Three-index conditions on a few orbitals: 1H-1,2,3-triazole (C₂H₃N₃) with C1–H1 at 1.8 Å, (6e, 6o)

The model geometry is planar Cs, with these bond lengths in Å: C1–C2 1.37; C1–N3 1.35; C2–N1 1.35; N1–N2 1.33; N2–N3 1.27; C1–H1 1.07; C2–H2 1.07; N1–H3 1.01. Angles: N1–C2–C1 104°, N3–C1–C2 108°, H2–C2–C1 133°, H1–C1–C2 130°, H3–N1–C2 129°. From there C1–H1 is set to 1.8 Å, the pieces moving rigidly. H is the Coulomb Hamiltonian of 6 electrons in the 6 natural orbitals of a ¹A′ CASSCF/6-31G solution, with 15 inner orbitals (13 a′, 2 a″) kept full. This finite model is defined by its integrals in double precision, and its lower bounds say nothing about the continuum.

Orbitals (Cs labels; main atomic weights):
1 (a′): σ(C1–N3); N3 2p 52%, C1 2p 29%
2 (a″): π(C1–N3); N3 2p 49%, C1 2p 36%
3 (a′): σ(C1–H1); H1 1s 47%, C1 2p 38%
4 (a′): σ*(C1–H1); H1 1s 53%, C1 2p 30%
5 (a″): π*(N2–N3, C1–N3); N3 2p 40%, C1 2p 33%
6 (a′): σ*(C1–N3); C1 2p 36%, N3 2p 31%, C1 2s 15%

The determinant Φ with occupations |222000⟩ lies at −240.4939 hartree. E is H's lowest singlet eigenvalue, in millihartree (mEh) from there, and −E will be called the correlation energy. On which orbitals must T1 and T2′ be imposed to mend the DQG lower bound?

Energy bounds are rounded outwards (lower ones down, upper ones up). The gaps and percentages that follow come from the printed numbers.

⟨H⟩ is linear in the one- and two-electron density matrices (the moments), so its minimum under conditions that every state obeys is a lower bound, here certified in interval arithmetic. The minimizing moments are called the optimum. With annihilators a, occupations n = a†a and their total N, ⟨B†B⟩ ≥ 0 for any linear combination B of monomials aa (D), a†a† (Q) or a†a (G). For aaa (T1) or a†aa (T2), the three-electron terms cancel in ⟨B†B + BB†⟩ ≥ 0. T2′ is ⟨B†B + CC†⟩ ≥ 0, where C is of type a†aa and B adds single annihilators to it. The moments are spin-invariant, and obey the sum rules ⟨X(N − 6)⟩ = ⟨XS_z⟩ = 0 for X = 1 or a†a.

Full CI (95 ¹A′ functions) gives a state Ψ with the leading weights |222000⟩ 0.904, |220200⟩ 0.065, |202020⟩ 0.011, |112011⟩ 0.0087, |022002⟩ 0.0047, |211110⟩ 0.0019 and occupations 1.978, 1.964, 1.862, 0.138, 0.036, 0.022. Ψ proves E ≤ −100.096 and is numerically exact, so a lower bound's gap to that is its own slack. DQG gives E ≥ −104.34 in 0.09 s, a gap of 4.244 mEh, or 4.2% of the correlation energy.

Restricted to k orbitals, T1 and T2′ are matrices with one row for each operator, or k(2k² − k + 1) spin-adapted rows. The DQG optimum, with (uncertified) occupations 1.975, 1.958, 1.859, 0.142, 0.042, 0.024, violates them by over 10⁻⁵ on 8 of the 15 pairs, 19 of the 20 triples and 15 of the 15 quadruples of orbitals. An eigenvalue is the least value of a condition's mean square over B with coefficients of norm 1. Each line below adds the conditions on one of the most violated sets to DQG, or on all sets of a size at once, as separate matrices.
orbitals | rows | lowest eigenvalue | E ≥ | DQG gap closed
{3,6} | 14 | −0.0019 | −104.29 | 1.2%
{1,4} | 14 | −0.0010 | −104.32 | 0.5%
{1,3,6} | 48 | −0.0026 | −104.18 | 3.8%
{3,4,6} | 48 | −0.0024 | −104.16 | 4.2%
{2,3,6} | 48 | −0.0022 | −104.27 | 1.6%
{2,3,4,5} | 116 | −0.0081 | −103.34 | 24%
{1,3,4,6} | 116 | −0.0057 | −103.02 | 31%
{1,2,4,5} | 116 | −0.0029 | −104.16 | 4.2%
{2,3,5,6} | 116 | −0.0029 | −104.10 | 5.7%
all pairs | 210 | – | −104.25 | 2.1%
all triples | 960 | – | −103.80 | 13%
all quadruples | 1740 | – | −101.848 | 59%

Now grow the best of those quadruples, 1 [σ(C1–N3)], 3 [σ(C1–H1)], 4 [σ*(C1–H1)] and 6 [σ*(C1–N3)], by adding each time the orbital that exposes the lowest eigenvalue. The DQG optimum violates T1 on the set. For B = a₆↑a₄↑a₃↓ (braces are anticommutators), {B†, B} = n₃↓n₄↑n₆↑ + (1−n₃↓)(1−n₄↑)(1−n₆↑) = 1 − n₃↓ − n₄↑ − n₆↑ + n₃↓n₄↑ + n₃↓n₆↑ + n₄↑n₆↑ has the mean 0.0007 in Ψ, but −0.0008 in that optimum.
The DQG optimum violates T2′ on the set. Take B₁ = a†₄↓a₆↑a₃↓ and B₂ = a†₄↓a₄↑a₁↓.
rounded mean of | Ψ | DQG
{B₁†, B₁} = n₃↓(1−n₄↓)n₆↑ + (1−n₃↓)n₄↓(1−n₆↑) = n₄↓ − n₃↓n₄↓ + n₃↓n₆↑ − n₄↓n₆↑ | 0.0768 | 0.0758
{B₂†, B₂} = n₁↓n₄↑(1−n₄↓) + (1−n₁↓)(1−n₄↑)n₄↓ | 0.0017 | −0.0001
{B₁†, B₂} = [(1−n₄↓) + n₄↓]a†₃↓a†₆↑a₄↑a₁↓ = a†₃↓a†₆↑a₄↑a₁↓ | −0.0040 | −0.0079
The last column's −0.0001 for B₂ is already impossible, and the cross term makes it worse. For B = B₁ + 6B₂, ⟨B†B + BB†⟩ = 0.0758 − 36×0.0001 − 12×0.0079 = −0.0226, against 0.0900 in Ψ. With 116 rows on {1,3,4,6} (0.3 s), E ≥ −103.02: 31% of the DQG gap is closed.

Adding orbital 2 or 5 would expose an eigenvalue of −0.0017 or −0.0020, so 5 [π*(N2–N3, C1–N3)] is next. The previous optimum violates T1 on the enlarged set. Take B₁ = a₅↓a₅↑a₃↑ and B₂ = a₄↓a₄↑a₃↑.
rounded mean of | Ψ | optimum
{B₁†, B₁} = n₃↑n₅↑n₅↓ + (1−n₃↑)(1−n₅↑)(1−n₅↓) = 1 − n₃↑ − n₅↑ − n₅↓ + n₃↑n₅↑ + n₃↑n₅↓ + n₅↑n₅↓ | 0.07755 | 0.07517
{B₂†, B₂} = n₃↑n₄↑n₄↓ + (1−n₃↑)(1−n₄↑)(1−n₄↓) | 0.00039 | 0.00042
{B₁†, B₂} = [n₃↑ + (1−n₃↑)]a†₅↑a†₅↓a₄↓a₄↑ = a†₅↑a†₅↓a₄↓a₄↑ | 0.00192 | 0.00679
In the last column the cross term's size exceeds the Cauchy–Schwarz limit √(0.07517×0.00042) = 0.00562. For B = B₁ − 9B₂, ⟨B†B + BB†⟩ = 0.07517 + 81×0.00042 − 18×0.00679 = −0.01303, against 0.07458 in Ψ.
The previous optimum violates T2′ on the enlarged set. Take B₁ = a†₄↓a₅↑a₃↑ and B₂ = a†₅↓a₄↑a₃↑.
rounded mean of | Ψ | optimum
{B₁†, B₁} = n₃↑(1−n₄↓)n₅↑ + (1−n₃↑)n₄↓(1−n₅↑) = n₄↓ − n₃↑n₄↓ + n₃↑n₅↑ − n₄↓n₅↑ | 0.0819 | 0.0787
{B₂†, B₂} = n₃↑n₄↑(1−n₅↓) + (1−n₃↑)(1−n₄↑)n₅↓ | 0.0005 | −0.0002
{B₁†, B₂} = −[n₃↑ + (1−n₃↑)]a†₅↑a†₅↓a₄↓a₄↑ = −a†₅↑a†₅↓a₄↓a₄↑ | −0.0019 | −0.0068
The last column's −0.0002 for B₂ is already impossible, and the cross term makes it worse. For B = B₁ + 7B₂, ⟨B†B + BB†⟩ = 0.0787 − 49×0.0002 − 14×0.0068 = −0.0263, against 0.0798 in Ψ. With 230 rows on {1,3,4,5,6} (0.5 s), E ≥ −102.52: 43% of the DQG gap is closed.

Orbital 2 [π(C1–N3)] comes last. The previous optimum violates T1 on the enlarged set. Take B₁ = a₅↓a₅↑a₃↑ and B₂ = a₅↑a₄↓a₂↑.
rounded mean of | Ψ | optimum
{B₁†, B₁} = n₃↑n₅↑n₅↓ + (1−n₃↑)(1−n₅↑)(1−n₅↓) = 1 − n₃↑ − n₅↑ − n₅↓ + n₃↑n₅↑ + n₃↑n₅↓ + n₅↑n₅↓ | 0.0775 | 0.0771
{B₂†, B₂} = n₂↑n₄↓n₅↑ + (1−n₂↑)(1−n₄↓)(1−n₅↑) | 0.0016 | 0.0005
{B₁†, B₂} = −[n₅↑ + (1−n₅↑)]a†₃↑a†₅↓a₄↓a₂↑ = −a†₃↑a†₅↓a₄↓a₂↑ | −0.0085 | −0.0134
In the last column the cross term's size exceeds the Cauchy–Schwarz limit √(0.0771×0.0005) = 0.0062. For B = B₁ + 4B₂, ⟨B†B + BB†⟩ = 0.0771 + 16×0.0005 − 8×0.0134 = −0.0221, against 0.0351 in Ψ.
The previous optimum violates T2′ on the enlarged set. Take B₁ = a†₄↓a₅↓a₅↑ and B₂ = a†₃↑a₅↑a₂↑.
rounded mean of | Ψ | optimum
{B₁†, B₁} = (1−n₄↓)n₅↑n₅↓ + n₄↓(1−n₅↑)(1−n₅↓) = n₄↓ − n₄↓n₅↑ − n₄↓n₅↓ + n₅↑n₅↓ | 0.0777 | 0.0772
{B₂†, B₂} = n₂↑(1−n₃↑)n₅↑ + (1−n₂↑)n₃↑(1−n₅↑) | 0.0016 | 0.0004
{B₁†, B₂} = −[n₅↑ + (1−n₅↑)]a†₃↑a†₅↓a₄↓a₂↑ = −a†₃↑a†₅↓a₄↓a₂↑ | −0.0085 | −0.0134
In the last column the cross term's size exceeds the Cauchy–Schwarz limit √(0.0772×0.0004) = 0.0056. For B = B₁ + 4B₂, ⟨B†B + BB†⟩ = 0.0772 + 16×0.0004 − 8×0.0134 = −0.0236, against 0.0353 in Ψ. With 402 rows on {1,2,3,4,5,6} (1.0 s), E ≥ −100.302: 95% of the DQG gap is closed, and 0.206 mEh (0.21% of the correlation energy) is left.

Leaving one orbital out loses part of the full gain, from DQG to T1 and T2′ on all orbitals:
orbital | occupation in Ψ | E ≥ | share of the full gain lost
1 [σ(C1–N3)] | 1.978 | −102.84 | 63%
2 [π(C1–N3)] | 1.964 | −102.52 | 55%
3 [σ(C1–H1)] | 1.862 | −103.42 | 77%
4 [σ*(C1–H1)] | 0.138 | −103.20 | 72%
5 [π*(N2–N3, C1–N3)] | 0.036 | −102.51 | 55%
6 [σ*(C1–N3)] | 0.022 | −102.71 | 60%